Magnetization steps of spins 1 on a pair of butterflies sharing a body site

All 7 sites have spin s = 1. H = Σ J Sᵢ·Sⱼ over 10 bonds:
J = 1 on 1–2, 1–4, 1–5, 2–3, 2–4, 2–5, 2–6, 2–7, 3–6, 3–7
Bound the lowest energy E(S) of each total spin. With M the total Sᶻ, which M are provably the ground state's in H − hM?

Bounds on E(S) are rounded outwards (lower ones down, upper ones up). Gaps, steps and percentages come from the printed numbers.

The polarized state has E(7) = 10×1 = 10. A magnon Σ uᵢS⁻ᵢ lowers this by ε if εuᵢ = Σⱼ J sⱼ(uᵢ − uⱼ). Here Σⱼ J sⱼ is 3 on {1,3}, 6 on {2} and 2 on {4,5,6,7}, which leads to ε(ε − 1)(ε − 2)²(ε − 4)²(ε − 7) = 0. The largest ε is 7. With each spin split into 2s spins 1/2, magnons are bosons whose hard cores and SᶻSᶻ repulsion (J > 0) only raise the energy, so E(7 − k) ≥ 10 − 7k, and ε is the saturation field. A mode with this ε has u = 1 on {1,3…7} and −6 on {2}.

For S = 5, split H − 6M into solvable pieces, whose minima add up to a lower bound. S(A) sums the spins on the sites A, and a ⊗ b → c gives the sizes of two spins and of their sum. M′ is a piece's own M:
  (1/6) S₁·S₄ − (1/3)M′ is least at 1 ⊗ 1 → 1: (1/6)×(−1) − (1/3)×1 = −1/2; likewise S₁·S₅, S₃·S₆ and S₃·S₇
  (2/3) S₁·S(4,5) − 2M′ is least at 1 ⊗ 2 → 2: (2/3)×(−1) − 2×2 = −14/3; likewise S₃·S(6,7)
  (1/12) S₂·S(1,3,4,5) − (1/3)M′ is least at 1 ⊗ 4 → 3: (1/12)×(−5) − (1/3)×3 = −17/12; likewise S₂·S(1,3,6,7)
  (1/4) S₂·S(1,4,5,6) − M′ is least at 1 ⊗ 4 → 3: (1/4)×(−5) − 1×3 = −17/4; likewise S₂·S(1,4,5,7), S₂·S(3,4,6,7) and S₂·S(3,5,6,7)
  (1/12) S(1,2,4)² − (1/3)M′ is least at spin 1: (1/12)×2 − (1/3)×1 = −1/6; likewise S(1,2,5)², S(2,3,6)² and S(2,3,7)²
Bonds in several pieces get their full J: 2×1/4 + 2×1/6 + 2×1/12 = 1 on 1–2; 2/3 + 2×1/6 = 1 on 1–4; 3×1/4 + 1/6 + 1/12 = 1 on 2–4 (and bonds equivalent by symmetry). The pieces' fields total 2 + 2×1 + 6×1/3 = 6 on 1, 3; 4×1 + 6×1/3 = 6 on 2; 2 + 3×1 + 3×1/3 = 6 on 4, 5, 6, 7. Subtract the squares' s(s+1) terms, 2. The sum is −4×1/2 − 2×14/3 − 2×17/12 − 4×17/4 − 4×1/6 − 2 = −203/6, so at M = S, E(S) ≥ −203/6 + 6S.

A moment bound minimizes ⟨H⟩ requiring only ⟨O†O⟩ ≥ 0 for spin polynomials O of a given degree (at degree 3, scalars and vectors on connected sites), and that S² acts as S(S+1) in the moments used. From degree 2 it also uses two facts about a sector's lowest state: ⟨[H, Sᵢ·Sⱼ×Sₖ]⟩ = 0, and ⟨[O, [H, O]]⟩ ≥ 0 for O = Σ c Sᵢ·Sⱼ. At S = 5 the sizes are 7 (<0.1 s), 61 (<0.1 s) and 187 (0.3 s) moments. Certified bounds on E(S), with the pieces retuned for each S:
S | multiplets | magnons ≥ | pieces ≥ | degree 1 ≥ | degree 2 ≥ | degree 3 ≥ | trial ≤
6 | 6 | 3.000 | 2.375 | −5.583 | 2.999 | 2.999 | 3.000
5 | 21 | −4.000 | −3.834 | −7.873 | −3.001 | −3.001 | −2.999
4 | 49 | −11.000 | −7.000 | −9.663 | −5.273 | −5.012 | −4.999
3 | 84 | −18.000 | −9.400 | −10.950 | −7.024 | −7.001 | −6.999
2 | 105 | −25.000 | −11.125 | −11.733 | −8.271 | −8.008 | −7.999
1 | 91 | −32.000 | −11.500 | −12.001 | −9.001 | −9.001 | −8.999
0 | 36 | −39.000 | −11.500 | −10.001 | −8.001 | −8.001 | −7.999

Relative to the spectrum's width, about 10 + 8.999 = 18.999, the worst gaps to the trial energies are 163% for magnons (at S = 0), 18% for pieces (at S = 0), 45% for degree 1 (at S = 6), 1.4% for degree 2 (at S = 4) and 0.068% for degree 3 (at S = 4).

M = S is lowest wherever its trial energy − hS is below the lower bound − hS′ of every other spin S′. That proves these steps below saturation:
  M = 1 between h = 0 and −8.008 + 8.999 = 0.991
  M = 3 between h = −6.999 + 8.008 = 1.009 and −5.012 + 6.999 = 1.987
  M = 5 between h = −2.999 + 5.012 = 2.013 and 3 + 2.999 = 5.999
  M = 6 between h = 3 + 3.001 = 6.001 and 10 − 3 = 7
The widest of these, at 5/7 of the full M, spans 57% of the saturation field. With the upper and lower bounds swapped, the same test shows that S = 0 is never lowest at any h ≥ 0. The table leaves M = 2 and 4 undecided.